Where the heavier nuclei go in HeH₅⁶⁺ as a piece of the simple cubic lattice

Sites 1–6 are fixed at (0,0,1), (0,1,1), (1,1,0), (1,1,1), (1,2,0) and (2,1,1), in units of 1.1. Arrangement I has He on 1; II has He on 2; III has He on 3; IV has He on 4; V has He on 5; VI has He on 6. The other sites hold protons. An electron in ℝ³ has H = −½Δ − Σ Zᵢ/rᵢ in atomic units, Zᵢ being the 6 charges and rᵢ its distances to them. How do I, II, III, IV, V and VI rank by the ground energy E, and by E + U with the nuclear repulsion U?

Bounds are rounded outwards (lower ones down, upper ones up). Differences and the percentage come from the printed bounds.

First, each one's point group, its repulsion, and the upper bound from an atomic orbital exp(−Zᵢrᵢ) on the best site:
I (C₁): U = 6/1.1 + 5/√2.42 + 4/√3.63 + 1/2.2 + 2/√6.05 + 2/√7.26 is in [12.778053, 12.778054]. Site 1 feels the potential 1/1.1 + 1/1.56 + 1/1.91 + 1/2.46 + 1/2.69 ≈ 2.85, and gives E ≤ −4.81.
II (C₁): U = 7/1.1 + 5/√2.42 + 4/√3.63 + 2/2.2 + 1/√6.05 + 1/√7.26 is in [13.363997, 13.363998]. Site 2 feels the potential 2/1.1 + 1/1.56 + 1/1.91 + 1/2.2 ≈ 3.44, and gives E ≤ −5.36.
III (C₁): U = 7/1.1 + 6/√2.42 + 4/√3.63 + 1/2.2 + 1/√6.05 + 1/√7.26 is in [13.552276, 13.552277]. Site 3 feels the potential 2/1.1 + 2/1.56 + 1/1.91 ≈ 3.62, and gives E ≤ −5.54.
IV (C₁): U = 8/1.1 + 6/√2.42 + 3/√3.63 + 1/2.2 + 1/√6.05 + 1/√7.26 is in [13.936503, 13.936504]. Site 4 feels the potential 3/1.1 + 2/1.56 ≈ 4.01, and gives E ≤ −5.89.
V (C₁): U = 6/1.1 + 5/√2.42 + 5/√3.63 + 1/2.2 + 1/√6.05 + 2/√7.26 is in [12.896359, 12.896360]. Site 5 feels the potential 1/1.1 + 1/1.56 + 2/1.91 + 1/2.69 ≈ 2.97, and gives E ≤ −4.92.
VI (C₁): U = 6/1.1 + 5/√2.42 + 4/√3.63 + 2/2.2 + 2/√6.05 + 1/√7.26 is in [12.861464, 12.861465]. Site 6 feels the potential 1/1.1 + 1/1.56 + 1/1.91 + 1/2.2 + 1/2.46 ≈ 2.93, and gives E ≤ −4.89.

By Lieb's monotonicity theorem, E can't fall if none of the 15 distances shrinks. No matching of equal nuclei does that for any two of I, II, III, IV, V and VI.

Write E = −k²/2. Relative to −½Δ + k²/2, each k/rᵢ has the eigenvalue 1/n on the nth shell of Sturmians (hydrogen orbitals with exponent k) about its site. Raising these to 1/(N+1) past shell N can only strengthen the attraction, and dropping them only weaken it, so finite matrices enclose E (Birman–Schwinger). The table has these enclosures, and how many of the 15 pairs they order.
N | I | II | III | IV | V | VI | by E | by E+U | time
2 | [−6.86, −3.68] | [−6.96, −3.97] | [−6.98, −4.08] | [−7.07, −4.23] | [−6.86, −3.76] | [−6.86, −3.73] | 0 | 0 | 0.2 s
4 | [−5.47, −5.03] | [−5.83, −5.39] | [−5.95, −5.55] | [−6.16, −5.79] | [−5.56, −5.14] | [−5.54, −5.14] | 5 | 3 | 0.4 s
6 | [−5.34, −5.22] | [−5.73, −5.60] | [−5.87, −5.76] | [−6.084, −5.991] | [−5.45, −5.33] | [−5.433, −5.332] | 12 | 11 | 1.4 s
8 | [−5.314, −5.264] | [−5.700, −5.648] | [−5.841, −5.794] | [−6.065, −6.021] | [−5.418, −5.369] | [−5.410, −5.363] | 14 | 11 | 9.0 s

N = 8 leaves open V/VI in E, and I/V, I/VI, II/III, V/VI in E + U. The ground state is invariant under its point group, and the same shells give a floor ρ under the second invariant level. So an invariant Gaussian trial function with variance σ² has Temple's E ≥ ⟨H⟩ − σ²/(ρ − ⟨H⟩).
I: 678 functions (41 s) give E ≤ ⟨H⟩ ≤ −5.293985 and σ² ≤ 9.39×10⁻⁵; with ρ = −4.48, E(I) ≥ −5.293985 − 9.39×10⁻⁵/0.813985 ≥ −5.29411.
II: 678 functions (44 s) give E ≤ ⟨H⟩ ≤ −5.6801905 and σ² ≤ 0.000104; with ρ = −4.43, E(II) ≥ −5.6801905 − 0.000104/1.2501905 ≥ −5.680274.
III: 678 functions (46 s) give E ≤ ⟨H⟩ ≤ −5.8228615 and σ² ≤ 0.000119; with ρ = −4.28, E(III) ≥ −5.8228615 − 0.000119/1.5428615 ≥ −5.822939.
V: 678 functions (43 s) give E ≤ ⟨H⟩ ≤ −5.3990136 and σ² ≤ 9.40×10⁻⁵; with ρ = −4.41, E(V) ≥ −5.3990136 − 9.40×10⁻⁵/0.9890136 ≥ −5.399109.
VI: 678 functions (45 s) give E ≤ ⟨H⟩ ≤ −5.3918120 and σ² ≤ 0.000102; with ρ = −4.38, E(VI) ≥ −5.3918120 − 0.000102/1.011812 ≥ −5.39192.

With the best bounds above, the differences in E are III − IV in [0.198, 0.243], II − III in [0.14258, 0.14275], V − II in [0.28108, 0.28127], VI − V in [0.00709, 0.00730] and I − VI in [0.09770, 0.09794]. So IV < III < II < V < VI < I. The widest enclosure is 6.1% of the least difference between IV and I, 0.72689. The differences in E + U are I − VI in [0.01429, 0.01453], V − I in [0.01318, 0.01341], II − V in [0.18637, 0.18656], III − II in [0.04552, 0.04570] and IV − III in [0.142, 0.187]. So VI < I < V < II < III < IV. VI beats I although its nuclei repel more.